Lehmann's bounds on three ¹A₁ levels of Li₂H₂⁶⁺ (triangle with a long tail, R = 1.25 bohr)

Two electrons move in the continuum around fixed nuclei: Li(1), Li(2) and H(1) form an equilateral triangle of side R, and H(2) is a distance 2R beyond H(1), on the line from the triangle's centre, where R = 1.25. In atomic units Ĥ = h₁ + h₂ + 1/r₁₂, with h = −∇²/2 − 3/r_Li(1) − 3/r_Li(2) − 1/r_H(1) − 1/r_H(2). Energies omit the nuclear repulsion, 2·3/1.25 + 9/1.25 + 1/2.5 + 2·3/3.637 ≈ 14.050. The point group is C2v, with Li(1) at (0, 0.63, −0.58), Li(2) at (0, −0.63, −0.58), H(1) at (0, 0, 0.50) and H(2) at (0, 0, 3.00). In the sector ¹A₁ (totally symmetric), the levels are E₀ ≤ E₁ ≤ …, with each multiplet counted once. Enclose the lowest few together.

Energy bounds are rounded outwards (lower ones and ρ down, upper ones up), and certified gaps are rounded up. Heights above E₀ and their percentages come from the printed bounds.

The states of h below −1.53 are counted by the eigenvalues above 1 of its Birman–Schwinger kernel. Expanding that in 2024 Sturmians, with a bound on the rest, shows that eigenvalue number 29 is at most 0.97, so there are only 28: 12×a₁ + 7×b₂ + 6×b₁ + 3×a₂. Gaussian orbitals |i⟩ approximate those, and b₁ + 3×a₁ + 2×b₂ + a₂ more allow for correlation. Bounds on their residuals prove h ≥ Σ eᵢ|i⟩⟨i| − 1.53(1 − P), where P projects on all 35. These are the main ones used below, with their radius about the centre of charge, their mean inverse distance from each kind of centre (which shows where they sit) and their e:

orbital | √⟨r²⟩ | ⟨1/r_Li(1)⟩ | ⟨1/r_H(1)⟩ | ⟨1/r_H(2)⟩ | e
1a₁ | 0.922 | 1.88 | 0.88 | 0.28 | −8.521
1b₂ | 1.02 | 2.04 | 0.79 | 0.28 | −7.361
2a₁ | 1.05 | 0.92 | 1.55 | 0.35 | −4.803
3a₁ | 1.8 | 0.81 | 0.61 | 0.28 | −3.536
4a₁ | 1.5 | 1.00 | 0.71 | 0.27 | −3.500
5a₁ | 2.1 | 0.56 | 0.67 | 0.57 | −2.839
6a₁ | 2.3 | 0.51 | 0.68 | 0.49 | −2.608

Without repulsion a configuration has its bare energy, the sum of its e. A state with an electron outside P is only known to lie above −8.521 − 1.53 = −10.051, a ceiling on every bound from these orbitals. Bazley's projection restores part of the repulsion: by Cauchy–Schwarz, 1/r₁₂ is at least the operator that is (Q r₁₂ Q)⁻¹ on a set Q of configurations and 0 elsewhere, so that replacement lowers every level.

Alone in Q, a configuration is lifted by 1/⟨r₁₂⟩, which is less than its true ⟨1/r₁₂⟩, while the others stay at their bare energies. The lowest few are:

sector | configuration | bare | ⟨r₁₂⟩ | bare + 1/⟨r₁₂⟩ | ⟨1/r₁₂⟩
¹A₁ | (1a₁)² | −8.521 − 8.521 = −17.042 | 0.9546 | −15.99 | 1.42
¹A₁ | (1b₂)² | −7.361 − 7.361 = −14.722 | 1.063 | −13.78 | 1.42
¹A₁ | 1a₁ 2a₁ | −8.521 − 4.803 = −13.324 | 1.260 | −12.53 | 1.02
¹A₁ | 1a₁ 3a₁ | −8.521 − 3.536 = −12.057 | 1.655 | −11.45 | 0.805
¹A₁ | 1a₁ 4a₁ | −8.521 − 3.500 = −12.021 | 1.408 | −11.31 | 1.03
¹A₁ | 1a₁ 5a₁ | −8.521 − 2.839 = −11.360 | 2.248 | −10.92 | 0.575
¹A₁ | 1a₁ 6a₁ | −8.521 − 2.608 = −11.129 | 2.382 | −10.71 | 0.532

That projection supplies a ρ ≤ Eₙ. Take the lowest n Ritz functions ψ of K correlated Gaussians, with upper bounds λ and residuals r = (Ĥ − λ)ψ. If their matrix of (Ĥ − x)(Ĥ − ρ) has k negative eigenvalues, then at least k levels lie between x and ρ, so Eₙ₋ₖ > x. That is Lehmann's bound. Even with half its kinetic energy, h is certified to stay above −14.3. So with T the electrons' kinetic energy and any s > 0, Ĥ + c ≥ (T + s)/2 for c = 28.6 + s/2. Dividing the product by Ĥ + c gives a weighted bound, in which (ρ + c)μ takes the place of ‖r‖² when x is near λ, for a certified μ ≥ 2⟨r|(T + s)⁻¹|r⟩. For comparison, "one by one" estimates the gap from applying that to single functions from the top down, each taking as its ρ the better of the result for the level above and Bazley's bound on it.

¹A₁ has 15·16/2 (a₁⊗a₁) + 9·10/2 (b₂⊗b₂) + 7·8/2 (b₁⊗b₁) + 4·5/2 (a₂⊗a₂) = 203 configurations. With Q made from the lowest orbitals:

orbitals | size of Q | E₀ ≥ | E₁ ≥ | E₂ ≥ | E₃ ≥
1 | 1 | −15.995 | −14.722 | −13.324 | −12.057
2 | 2 | −15.934 | −13.628 | −13.324 | −12.057
3 | 4 | −15.928 | −13.624 | −12.511 | −12.057
4 | 5 | −15.924 | −13.623 | −12.511 | −12.057
6 | 12 | −15.901 | −13.590 | −12.504 | −11.437
9 | 18 | −15.897 | −13.565 | −12.491 | −11.424
13 | 34 | −15.892 | −13.563 | −12.473 | −11.420
28 | 133 | −15.882 | −13.543 | −12.453 | −11.396
31 | 161 | −15.862 | −13.507 | −12.444 | −11.388
35 | 203 | −15.836 | −13.445 | −12.430 | −11.355

Take n = 3, ρ = −11.355, s = 5 and c = 31.1. In brackets is each Ritz value's gap to its weighted lower bound, with both rounded outwards:

K | λ₀ | λ₁ | λ₂ | seconds
6 | −15.605 (3.492) | −13.084 (4.171) | −12.077 (4.889) | 0.5
12 | −15.715 (0.504) | −13.220 (1.720) | −12.264 (2.628) | 1
24 | −15.756 (0.124) | −13.296 (0.341) | −12.325 (0.973) | 2.3
48 | −15.766 (0.024) | −13.309 (0.074) | −12.349 (0.209) | 6.8
96 | −15.7685 (0.0038) | −13.3116 (0.0098) | −12.354 (0.035) | 20
192 | −15.76888 (0.00042) | −13.3119 (0.0012) | −12.3547 (0.0044) | 71

At K = 192, the certified gaps compare with the estimates from the matrix's diagonal alone:

level | ‖r‖²/(ρ − λ) | unweighted gap | μ(ρ + c)/(ρ − λ) | weighted gap | one by one
E₀ | 1.34/4.41388 ≈ 0.30 | 0.31 | 9.20×10⁻⁵·19.745/4.41388 ≈ 0.00041 | 0.00042 | 0.00067
E₁ | 1.74/1.9569 ≈ 0.89 | 0.90 | 0.000109·19.745/1.9569 ≈ 0.0011 | 0.0012 | 0.0021
E₂ | 1.06/0.9997 ≈ 1.1 | 1.1 | 0.000219·19.745/0.9997 ≈ 0.0043 | 0.0044 | 0.0043

level | leading configurations (uncertified) | best enclosure | height above E₀
E₀ | (1a₁)² 95% | [−15.76930, −15.76888] | —
E₁ | (1b₂)² 91% | [−13.3131, −13.3119] | [2.45578, 2.45740] (±0.033%)
E₂ | 1a₁ 2a₁ 95% | [−12.3591, −12.3547] | [3.40978, 3.41460] (±0.071%)